7 repelling beads joined by 9 springs

Classical beads a to g move in three dimensions. Each of the springs ab, ag, bc, bg, cd, cf, de, ef, fg has the energy r²/2, and each of the 21 pairs of beads adds 1/r, r being their distance. Springs can cross. Enclose the lowest energy E₀.

Bounds are rounded outwards (lower ones down, upper ones up), the best c down, and energies in other dimensions up. Gaps come from the printed bounds.

For any w > 0, 1/r ≥ m(w) − wr²/2 with m = (3/2)w^(1/3), and equality at w = 1/r³. Giving each pair a weight w leaves Σ m(w) plus a quadratic form in the positions, with the matrix Ω = L − L(w), where L is the springs' graph Laplacian and L(w) that of the weights. So Ω ⪰ 0 proves E₀ ≥ Σ m(w).

Equal weights. The degrees are 2, 3, 3, 2, 2, 3, 3, and det(λ − L) = λ(λ³ − 7λ² + 14λ − 7)(λ³ − 11λ² + 38λ − 41). Its lowest nonzero root, 0.753, must cover the eigenvalue 7w of L(w), so w = 0.1075 (rounded down) and E₀ ≥ 14.97.

Paths. There are 9, 8, 4 pairs at graph distances D = 1, 2, 3. Try w = c/D³. By Cauchy–Schwarz a pair's r² is at most D times the sum of r² along a shortest path, so it loads each spring there by c/D², shared equally among such paths. The loads, divided by c, are
bc fg: 1 + 3/4 + 2/9 = 1.9722
cd ef: 1 + 2/4 + 2/9 = 1.7222
cf: 1 + 2/4 + (2/3)/9 = 1.5741
ab ag: 1 + 1/4 + 1/9 = 1.3611
bg de: 1 + 1/4 + (2/3)/9 = 1.3241
Loads up to 1 keep Ω ⪰ 0, so c ≈ 0.5070. The unrounded c gives m ≈ 1.1961, 0.5981, 0.3987 and E₀ ≥ 17.14. Testing Ω directly allows c = 0.6081, for 18.21.

Free weights. E is convex in the Gram matrix of the beads, so its minimum in 6 dimensions is easy to find, and its unrounded distances give the best w, here rounded down.
pairs | D | r | w | m
ab ag | 1 | 1.104 | 0.743 | 1.35859
bc fg | 1 | 1.334 | 0.421 | 1.12422
bg | 1 | 1.056 | 0.849 | 1.42034
cd ef | 1 | 1.246 | 0.516 | 1.20312
cf | 1 | 1.173 | 0.62 | 1.27905
de | 1 | 1.116 | 0.719 | 1.34380
ac af | 2 | 2.375 | 0.0746 | 0.63145
bd eg | 2 | 2.578 | 0.0583 | 0.58163
bf cg | 2 | 1.737 | 0.19 | 0.86233
ce df | 2 | 1.692 | 0.206 | 0.88589
ad ae | 3 | 3.591 | 0.0215 | 0.41710
be dg | 3 | 2.798 | 0.0456 | 0.53589
Ω has the diagonal 0.322, 0.693, 0.972, 0.434, 0.434, 0.972, 0.693, and exact elimination finds only the positive pivots 0.322, 0.488, 0.402, 0.005, 0.169, 0.008. So E₀ ≥ 19.2436. Weights of 14 digits (<0.01 s) give 19.253338, and with the best of 150 descents in 3D,
19.253338 ≤ E₀ ≤ 19.253339.

Relative to the upper bound, the gap is 22% with equal weights, 11% with paths, 5.4% with the best c and under 0.0001% with free weights. The relaxed optimum spans 2 dimensions (numerically), with Σx² = 11.1, 1.87 along its principal axes. In a ground state the form ½ Σ Ω_ij x_i·x_j of the 14-digit weights can't exceed their gap, 1×10⁻⁶. Past its lowest 3, the eigenvalues of that Ω exceed 0.45, so the squared distances from a plane sum to at most 5×10⁻⁶. In 1D the best found is 21.528.